Band bottom of a centred rectangular array of quantum dots with plane group c2mm

A particle in the infinite continuum has H = −∇²/(4π²) + V. The cell is spanned by perpendicular vectors of lengths 1 and 0.8, with the extra translation (1/2, 1/2). With centres in fractional coordinates, V = −0.8 in a disc of radius 0.18 centred at (0, 1/2); and V = 0 elsewhere. Bound its least energy E₀.

Bounds are rounded outwards (lower ones down, upper ones up), and each term in a sum's upper bound is rounded up. Percentage widths come from the printed numbers.

The discs fill f = 2×π×0.18²/0.8 ≈ 0.25447 of the cell. So ⟨V⟩ ≈ −0.20358, its variance is σ² ≈ 0.1214, and −0.8 ≤ E₀ ≤ −0.2035. Wave vectors are listed in the reciprocal basis, so exp(2πi G·r) is periodic for integers G = (h, j) with h + j even, and |G|² = h² + 1.5625j². The ground state is periodic, and every wave but the constant has kinetic energy t = |G|² ≥ 2.5625. Temple's bound is ⟨V⟩ − σ²/(2.5625 − 0.8 − ⟨V⟩) ≥ −0.2654. Capping all those t at 2.5625 lowers H to 2.5625 + V minus 2.5625 times the projector on the constant. So E is a lower bound if 2.5625 + V − E is positive, with harmonic mean at least 2.5625. At E = −0.2582 that mean is 1/(0.25447/2.0207 + 0.74553/2.8207) ≈ 2.56254.

The Fourier coefficients are V(G) = V f F S, where F = 2J₁(x)/x at x = 2π|G| × radius, and S is the mean of exp(−2πi G·r) over the centres. Let w sum |V(G)|² over a set of equivalent G, so that by Parseval the w total σ². Off the constant, H ≥ t − 0.8, so by the Schur complement any E below 1.7625 with Σ w/(t − 0.8 − E) ≤ ⟨V⟩ − E is a lower bound. Try E = −0.2458, with F and w calculated from unrounded values:

G | count | t | x | F | S | w | w/(t − 0.5542) ≤
(1, 1) | 4 | 2.5625 | 1.81 | 0.643 | −1 | 0.06845 | 0.03409
(2, 0) | 2 | 4 | 2.26 | 0.483 | 1 | 0.01935 | 0.00562
(0, 2) | 2 | 6.25 | 2.83 | 0.283 | 1 | 0.006653 | 0.00117
(2, 2) | 4 | 10.25 | 3.62 | 0.048 | 1 | 0.000381 | 0.00004
(3, 1) | 4 | 10.5625 | 3.68 | 0.035 | −1 | 0.000201 | 0.00003
(1, 3) | 4 | 15.0625 | 4.39 | −0.091 | −1 | 0.00137 | 0.00010
(4, 0) | 2 | 16 | 4.52 | −0.105 | 1 | 0.000913 | 0.00006
(4, 2) | 4 | 22.25 | 5.33 | −0.130 | 1 | 0.00279 | 0.00013

The remaining 0.0213, or 18% of σ², has t ≥ 23.0625 and adds at most 0.00095. The total, 0.04219, is under ⟨V⟩ − E ≥ 0.04222, so E₀ ≥ −0.2458, which beats −0.2582.

In real space, cut out a disc of radius 0.32 around each dot, with a free (Neumann) wall, which can only lower the energy. These don't overlap, and H ≥ 0 between them. At E = −0.2855 the radial solution J₀(qr) has q ≈ 4.5068, no node, and u′/u ≈ −1.9970 at r = 0.18. The outer solution, with decay rate 3.35724 and no slope at the wall, has the lower value −1.9975 there. Joined, they make a positive u with Hu ≥ Eu, so E₀ ≥ −0.2855, which is no better than −0.2458.

Now keep all waves below t = Λ, and write [g] for a function's matrix in them. Schur's bound subtracts ([V²] − [V]²)/(Λ − 0.8 − E) from [V]. Capping the kinetic energy at Λ replaces [V] by [1/(Λ + V − E)]⁻¹ − Λ + E, since a positive g is at least [1/g]⁻¹. Either way, E is a lower bound if t plus that matrix has no eigenvalue below E.

waves | Λ | Ritz (upper) | Schur | capped | width/(⟨V⟩ − E₀) | time
1 | 2.56 | −0.203 | −0.264 | −0.259 | 152% | 2 ms
9 | 10.25 | −0.2396 | −0.2429 | −0.2428 | 8.7% | 3 ms
23 | 22.25 | −0.2399 | −0.2413 | −0.2412 | 3.5% | 4 ms
67 | 56.25 | −0.24042 | −0.24070 | −0.24070 | 0.76% | 11 ms
199 | 160 | −0.240508 | −0.240562 | −0.240562 | 0.15% | 66 ms
593 | 478 | −0.2405242 | −0.2405343 | −0.2405343 | 0.027% | 0.8 s

So −0.2405343 ≤ E₀ ≤ −0.2405242. From 67 waves on, the width falls about as Λ^−1.6. The Ritz state has kinetic energy 0.040, and 35% of its weight in the discs, which fill 25%.

Second-order perturbation theory has Σw/t ≈ 0.02671 + 0.00484 + 0.00106 + 0.00004 + 0.00002 + 0.00009 + 0.00006 + 0.00013, plus at most 0.00093. Its energy, in [−0.2375, −0.2365], is provably too high.

At other strengths:

V scaled by | ⟨V⟩ | capped, one wave | E₀ from 199 waves
−1 | 0.2036 | 0.1630 | [0.17377, 0.17382]
0.25 | −0.0509 | −0.0540 | [−0.05304, −0.05303]
1 | −0.2036 | −0.2582 | [−0.240562, −0.240508]
4 | −0.8143 | −1.7981 | [−1.49896, −1.49799]